Ising model on the hcp lattice, with J₁, J₁′, J₄ and h

The infinite hcp lattice consists of the integer points (x, y, z) with x − y ≡ 0 mod 3 for even z and x − y ≡ 1 mod 3 for odd z, with metric R² = x² + xy + y² + 2z². Each site has a spin σ = ±1, and H = Σ J σᵢσⱼ − Σ h σᵢ, counting each pair once, with couplings labelled by symmetry class.

class | R² | example | pairs per site
1 | 3 | (0,0,0) to (1,1,0), Δz = 0 | 3
1′ | 3 | (0,0,0) to (1,0,1), Δz = ±1 | 3
4 | 9 | (0,0,0) to (2,1,1), Δz = ±1 | 6

Bound the ground-state energy per site, E₀, for (J₁, J₁′, J₄, h) = (5, 2, −1, 3), (12, −2, 1, 22), (3, −3, 1, 3), (4, 1, −2, 15) and (6, −1, 2, 15).

With spatial averages M = ⟨σ⟩ and C = ⟨σᵢσⱼ⟩, the energy per site is E = 3J₁C₁ + 3J₁′C₁′ + 6J₄C₄ − hM. An inequality that holds in every state of a small cluster can be averaged over all the cluster's symmetry images. That makes it a linear constraint on these moments in any configuration, periodic or not. Below, a, b, c, … are the values on a cluster's sites, in order, and brackets give the classes of their pairs. Each step adds a constraint that the last optimum violates, and minimizes E again. The steps were picked from a wider search, with the final certificate known.

For (5, 2, −1, 3), E = −3M + 15C₁ + 6C₁′ − 6C₄. Term by term, E ≥ −30 at the moments (M, C₁, C₁′, C₄) = (1, −1, −1, 1).
On the pair a (0,0,0), b (1,1,0) [in class 1], L₁ = ⟨(1−a)(1−b)⟩ = 1 − 2M + C₁ ≥ 0. It was −2 at the last optimum; now linear programming gives E ≥ −27 at (0, −1, −1, 1).
On the equilateral triangle a (0,0,0), b (1,1,0), c (−1,2,0) [all pairs in class 1], ⟨(a+b+c)²⟩ = 3 + 6C₁ ≥ 1, as the sum is odd, so L₂ = 1 + 3C₁ ≥ 0. It was −2; now E ≥ −18 at (1/3, −1/3, −1, 1).
On (0,0,0), (−1,2,0), (2,1,1) [ab in class 1; ac, bc in 4], (a+b−c)² ≥ 1 gives L₃ = 1 + C₁ − 2C₄ ≥ 0. It was −4/3; now E ≥ −14 at (1/3, −1/3, −1, 1/3).
On (0,0,0), (1,1,0), (1,0,1) [ab in 1; ac, bc in 1′], (a+b+c)² ≥ 1 gives L₄ = 1 + C₁ + 2C₁′ ≥ 0. It was −4/3; now E ≥ −10 at (1/3, −1/3, −1/3, 1/3).
On the regular tetrahedron a (2,−1,0), b (0,0,0), c (1,1,0), d (1,0,1) [ab, ac, bc in 1; ad, bd, cd in 1′], ⟨(a+b+c+d−1)²⟩ = 5 − 8M + 6C₁ + 6C₁′ ≥ 1, so L₅ = 2 − 4M + 3C₁ + 3C₁′ ≥ 0. It was −4/3; now E ≥ −9 at (0, −1/3, −1/3, 1/3).
The certificate is E + 9 = (21/8)L₂ + 3L₃ + (15/8)L₄ + (3/4)L₅, in which no term is negative. From above, a search of periodic cells suggests σ = −1 only where y + 2z ≡ 0, 1 mod 4 (8-site cell). Per cell 16 of 24, 16 of 24 and 16 of 48 pairs are antiparallel, which matches the optimum, so E₀ = −9.
Relative to the ordering energy (a uniformly random configuration’s energy minus this one’s), 9, the gap went 233%, 200%, 100%, 56%, 11%, 0, and dropping one constraint reopens it to 58% (L₂), 44% (L₃), 28% (L₄) or 11% (L₅). For general couplings the multipliers are (8J₁ − 4J₁′ + 8J₄ − h)/8 on L₂, −3J₄ on L₃, (12J₁′ − 3h)/8 on L₄ and h/4 on L₅. Varying h alone, the proof holds for 0 ≤ h ≤ 8.

For (12, −2, 1, 22), E = −22M + 36C₁ − 6C₁′ + 6C₄. With L₁ to L₅, E ≥ −94/3 at (1/3, −1/3, 1, −1).
On the sites of L₄, (a+b−c)² ≥ 1 gives L₆ = 1 + C₁ − 2C₁′ ≥ 0. It was −4/3; now E ≥ −82/3 at (1/3, −1/3, 1/3, −1).
On the sites of L₃, (a+b+c)² ≥ 1 gives L₇ = 1 + C₁ + 2C₄ ≥ 0. It was −4/3; now E ≥ −70/3 at (1/3, −1/3, 1/3, −1/3).
On the tetrahedron a (0,0,0), b (1,1,0), c (−1,2,0), d (0,−1,1) [ab, ac, bc in 1; ad in 1′; bd, cd in 4], ⟨(a+b+c+d−1)²⟩ = 5 − 8M + 6C₁ + 2C₁′ + 4C₄ ≥ 1, so L₈ = 2 − 4M + 3C₁ + C₁′ + 2C₄ ≥ 0. It was −2/3; now E ≥ −64/3 at (1/3, −1/3, 1/3, 0).
On the sites of L₅, ⟨(a+b+c−d−1)²⟩ = 5 − 4M + 6C₁ − 6C₁′ ≥ 1, so L₉ = 2 − 2M + 3C₁ − 3C₁′ ≥ 0. It was −2/3; now E ≥ −58/3 at (1/3, −1/3, 1/9, 1/9).
The certificate is E + 58/3 = (14/3)L₂ + (2/3)L₅ + 3L₈ + (11/3)L₉. Take σ = −1 only where y ≡ 0 mod 3 (6-site cell). Per cell 12 of 18, 8 of 18 and 16 of 36 pairs are antiparallel, which matches the optimum, so E₀ = −58/3.
Relative to the ordering energy, 58/3, the gap went 62%, 41%, 21%, 10%, 0, and dropping one constraint reopens it to 39% (L₂), 14% (L₈) or 10% (L₉). Dropping just L₅ costs nothing. As M = 1/3 + (1/3)L₂ − (1/6)L₅ − (1/6)L₉, any configuration within ε of E₀ has 1/3 − (1/4)ε ≤ M ≤ 1/3 + (1/14)ε.

For (3, −3, 1, 3), E = −3M + 9C₁ − 9C₁′ + 6C₄. With L₁ to L₉, E ≥ −9 at (1, 1, 1, −1).
On (0,0,0), (2,1,1) [in class 4], L₁₀ = ⟨(1−a)(1−b)⟩ = 1 − 2M + C₄ ≥ 0. It was −2; now E ≥ −33/4 at (1/4, 0, 1/2, −1/2).
On the parallelogram a (2,2,0), b (0,3,0), c (1,0,1), d (−1,1,1) [ab, cd in 1; ac, bc, bd in 4; ad in a further class 7, with R² = 15], ⟨(a+b+c+d−1)²⟩ = 5 − 8M + 4C₁ + 6C₄ + 2C₇ ≥ 1, so 2 − 4M + 2C₁ + 3C₄ + C₇ ≥ 0. On a (1,−2,0), b (3,0,0), c (−1,2,0), d (0,−1,1), e (2,1,1) [ad, be in 1′; cd, ce in 4; ab, ac, bc, de in a further class 6, with R² = 12; ae, bd in 7], ⟨(c+d+e−a−b)²⟩ = 5 − 4C₁′ + 4C₄ − 4C₇ ≥ 1, so 1 − C₁′ + C₄ − C₇ ≥ 0. Adding these two cancels C₇ and leaves L₁₁ = 3 − 4M + 2C₁ − C₁′ + 4C₄ ≥ 0. It was −1/2; now E ≥ −57/7 at (1/7, −1/7, 3/7, −3/7).
The certificate is E + 57/7 = (39/14)L₆ + (18/7)L₇ + (15/14)L₉ + (3/14)L₁₁. Take σ = −1 only where 2x − 4y + 7z ≡ 0, 1, 2, 3, 6, 11 mod 14 (14-site cell). Per cell 24 of 42, 12 of 42 and 60 of 84 pairs are antiparallel, which matches the optimum, so E₀ = −57/7.
Relative to the ordering energy, 57/7, the gap went 11%, 1.3%, 0, and dropping one constraint reopens it to 35% (L₆), 29% (L₇), 4.4% (L₉) or 1.3% (L₁₁). The simpler choice of σ = −1 only where y ≡ 0, 1 mod 4 (8-site cell) has moments (0, −1/3, 1/3, −1/3), so the certificate's nonzero term is L₁₁ = 2/3, and it lies (3/14)·(2/3) = 1/7 above the lower bound.

For (4, 1, −2, 15), E = −15M + 12C₁ + 3C₁′ − 12C₄. With L₁ to L₁₁, E ≥ −16 at (1, 1, −1/3, 1).
On (0,0,0), (1,0,1) [in class 1′], L₁₂ = ⟨(1−a)(1−b)⟩ = 1 − 2M + C₁′ ≥ 0. It was −4/3; now E ≥ −27/2 at (1/2, 0, 0, 1/2).
On a (0,0,0), b (1,1,0), c (−1,2,0), d (0,3,0), e (1,0,1), f (−1,1,1), g (2,1,1), k (0,2,1), add these lines, whose means follow the arrows:
  3d − 3(b + k) − 6(a + c + e) − 9f → −30M
  4(ac + ef) + 3eg + ab + bc + ek + fk → 15C₁
  4(af + cf) + ae + be + bk + ck → 12C₁′
  −3(ag + cg + de + df) → −12C₄
  ak + bf + ce − 3dg → 0, in a further class 2, with R² = 6
Over 2⁸ states the least sum is −19, so L₁₃ = 19 − 30M + 15C₁ + 12C₁′ − 12C₄ ≥ 0. It was −2; now E ≥ −13 at (2/3, 1/3, 1/3, 2/3).
The certificate is E + 13 = (15/4)L₁ + (9/2)L₃ + (1/4)L₁₃. Take σ = −1 only where 4x − y ≡ 0, 7 mod 18 (12-site cell). Per cell 12 of 36, 12 of 36 and 12 of 72 pairs are antiparallel, which matches the optimum, so E₀ = −13.
Relative to the ordering energy, 13, the gap went 23%, 3.8%, 0, and dropping one constraint reopens it to 4.3% (L₁), 36% (L₃) or 3.8% (L₁₃). For general couplings the multipliers are (3h − 6J₁ − 18J₁′ − 6J₄)/4 on L₁, (h − 6J₁ − 6J₁′ − 12J₄)/2 on L₃, h − 6J₁ − 3J₁′ − 6J₄ on L₁₂ and (6J₁ + 6J₁′ + 6J₄ − h)/12 on L₁₃. Varying h alone, the proof holds for 15 ≤ h ≤ 18. Above 18 the structure is beaten by σ = +1 everywhere, with moments (1, 1, 1, 1).

For (6, −1, 2, 15), E = −15M + 18C₁ − 3C₁′ + 12C₄. With L₁ to L₁₃, E ≥ −90/7 at (1/7, −1/3, 5/21, −1/3).
On a (2,−1,0), b (0,0,0), c (3,0,0), d (1,1,0), e (−1,2,0), f (2,2,0), g (0,3,0), k (1,0,1), l (−1,1,1), m (2,1,1), o (0,2,1), add:
  −(c + f) − 2m − 3(a + g + k + o) − 4l → −20M
  4(kl + lo) + 2(ac + fg + km + ko + mo) + ab + bd + cd + de + df + eg → 24C₁
  ak + go − (bk + bl + dk + do + el + eo) → −4C₁′
  4(ao + gk) + 3(al + gl) + co + fk → 16C₄
  2(am + gm) − (ck + fo) − 2dl → 0, in class 2
  2lm + bc + ef − (ae + af + bg + cg) → 0, in a further class 4′, with R² = 9
Over 2¹¹ states the least sum is −16, so L₁₄ = 4 − 5M + 6C₁ − C₁′ + 4C₄ ≥ 0. It was −2/7; now E ≥ −12 at (5/17, −3/17, 5/17, −5/17).
The certificate is E + 12 = 3L₁₄. Take σ = −1 only at (2,−1,0), (0,0,0), (4,1,0), (0,3,0), (1,4,0), (1,7,0), (0,−1,1), (1,0,1), (4,0,1), (−2,3,1), (1,3,1), (0,5,1), with periods (0,0,2), (4,4,0), (−4,8,0) (32-site cell). Per cell 60 of 96, 36 of 96 and 120 of 192 pairs are antiparallel, and the moments are (1/4, −1/4, 1/4, −1/4), so E₀ = −12.
Relative to the ordering energy, 12, the gap went 7.1%, 0, and dropping one constraint reopens it to 7.1% (L₁₄). The simpler choice of σ = −1 only where 2x − 4y + 7z ≡ 0, 1, 2, 3, 6, 11 mod 14 (14-site cell) has moments (1/7, −1/7, 3/7, −3/7), so the certificate's nonzero term is L₁₄ = 2/7, and it lies 3·(2/7) = 6/7 above the lower bound.

The searches whose results were kept took 2 s.